Ground-state phase diagram of the Ising model on the tetragonal lattice of chains

The infinite tetragonal lattice of chains consists of the integer points (x, y, z), with metric R² = 3x² + 3y² + z². Each site has a spin σ = ±1, and H = Σ J σᵢσⱼ + Σ Y σᵢσⱼσₖσₗ, counting each pair once, with couplings labelled by symmetry class. Y acts on every image of the 4-site cluster (0,0,−1), (0,0,0), (1,0,0), (0,0,1) (4 per site).

class | R² | example | pairs per site
1 | 1 | (0,0,0) to (0,0,1) | 1
2 | 3 | (0,0,0) to (1,0,0) | 2
3 | 4 | (0,0,0) to (1,0,1), Δz = ±1 | 4

Bound the ground-state energy per site, E₀, for all real J₁, J₂, J₃ and Y.

With spatial averages C = ⟨σᵢσⱼ⟩ and U = ⟨σᵢσⱼσₖσₗ⟩, the energy per site is E = J₁C₁ + 2J₂C₂ + 4J₃C₃ + 4YU. An inequality that holds in every state of a small cluster can be averaged over all the cluster's symmetry images. That makes it a linear constraint on these moments in any configuration, periodic or not. Below, a, b, c, … are the values on a cluster's sites, in order, and brackets give the classes of their pairs.

On the right triangle a (0,0,0), b (1,0,0), c (0,0,1) [ac in class 1; ab in 2; bc in 3], ⟨(b+c−a)²⟩ = 3 − 2C₁ − 2C₂ + 2C₃ ≥ 1, as the sum is odd, so L₁ = 1 − C₁ − C₂ + C₃ ≥ 0.
On the sites of L₁, (a+b−c)² ≥ 1 gives L₂ = 1 − C₁ + C₂ − C₃ ≥ 0.
On the sites of L₁, (a−b+c)² ≥ 1 gives L₃ = 1 + C₁ − C₂ − C₃ ≥ 0.
On the sites of L₁, (a+b+c)² ≥ 1 gives L₄ = 1 + C₁ + C₂ + C₃ ≥ 0.
On the 4-site cluster a (0,0,−1), b (0,0,0), c (1,0,0), d (0,0,1), add these lines, whose means follow the arrows:
  −(ab + bd) → −2C₁
  −(ac + cd) → −2C₃
  2abcd → 2U
Over 2⁴ states the least sum is −2, so L₅ = 1 − C₁ − C₃ + U ≥ 0.
On the sites of L₅, add:
  −(ab + bd) → −2C₁
  ac + cd → 2C₃
  −2abcd → −2U
Over 2⁴ states the least sum is −2, so L₆ = 1 − C₁ + C₃ − U ≥ 0.
On the sites of L₅, add:
  ab + bd → 2C₁
  −(ac + cd) → −2C₃
  −2abcd → −2U
Over 2⁴ states the least sum is −2, so L₇ = 1 + C₁ − C₃ − U ≥ 0.
On the sites of L₅, add:
  ab + bd → 2C₁
  ac + cd → 2C₃
  2abcd → 2U
Over 2⁴ states the least sum is −2, so L₈ = 1 + C₁ + C₃ + U ≥ 0.

These enclose a polytope with 6 vertices. As E is linear, its least value at a vertex bounds E₀ from below.

vertex | k with Lₖ = 0 | C₁ | C₂ | C₃ | U | E
I | 1, 2, 3, 5, 6, 7 | 1 | 1 | 1 | 1 | J₁ + 2J₂ + 4J₃ + 4Y
II | 1, 2, 4, 5, 6, 8 | 1 | −1 | −1 | −1 | J₁ − 2J₂ − 4J₃ − 4Y
III | 1, 3, 4, 6, 7, 8 | −1 | 1 | −1 | 1 | 2J₂ + 4Y − J₁ − 4J₃
IV | 2, 3, 4, 5, 7, 8 | −1 | −1 | 1 | −1 | 4J₃ − J₁ − 2J₂ − 4Y
V | 1, 3, 5, 8 | 0 | 1 | 0 | −1 | 2J₂ − 4Y
VI | 2, 4, 6, 7 | 0 | −1 | 0 | 1 | 4Y − 2J₂

Periodic structures realize these:
I: σ = +1 everywhere.
II: σ = −1 only where x + y ≡ 0 mod 2 (2-site cell).
III: σ = −1 only where z ≡ 0 mod 2 (2-site cell).
IV: σ = −1 only where x + y + z ≡ 0 mod 2 (2-site cell).
V: σ = −1 only where z ≡ 0, 1 mod 4 (4-site cell).
VI: σ = −1 only where 2x + 2y + z ≡ 0, 1 mod 4 (4-site cell).

As all 6 are realized, the bound is always exact. A realized vertex is a ground state wherever no adjacent vertex (in brackets) is lower, for example:
IV: J₁ + 2J₂ + 4Y ≥ 0 (I), J₁ ≥ 4J₃ (II), J₂ + 2Y ≥ 2J₃ (III), J₁ + 4J₂ ≥ 4J₃ (V), J₁ + 8Y ≥ 4J₃ (VI).
V: J₁ + 4J₃ + 8Y ≥ 0 (I), J₁ ≥ 4J₂ + 4J₃ (II), 8Y ≥ J₁ + 4J₃ (III), 4J₃ ≥ J₁ + 4J₂ (IV).
VI: J₁ + 4J₂ + 4J₃ ≥ 0 (I), J₁ ≥ 4J₃ + 8Y (II), 4J₂ ≥ J₁ + 4J₃ (III), 4J₃ ≥ J₁ + 8Y (IV).

The last table starts from the box in which each moment has its own range, and admits the Lₖ by cluster size. It counts the region's vertices and those that a structure realizes. The searches whose results were kept took 1 s.

inequalities | vertices | realized | relative volume
none | 16 | 4 | 6.00
up to 3 sites | 8 | 4 | 2.00
up to 4 sites | 6 | 6 | 1.00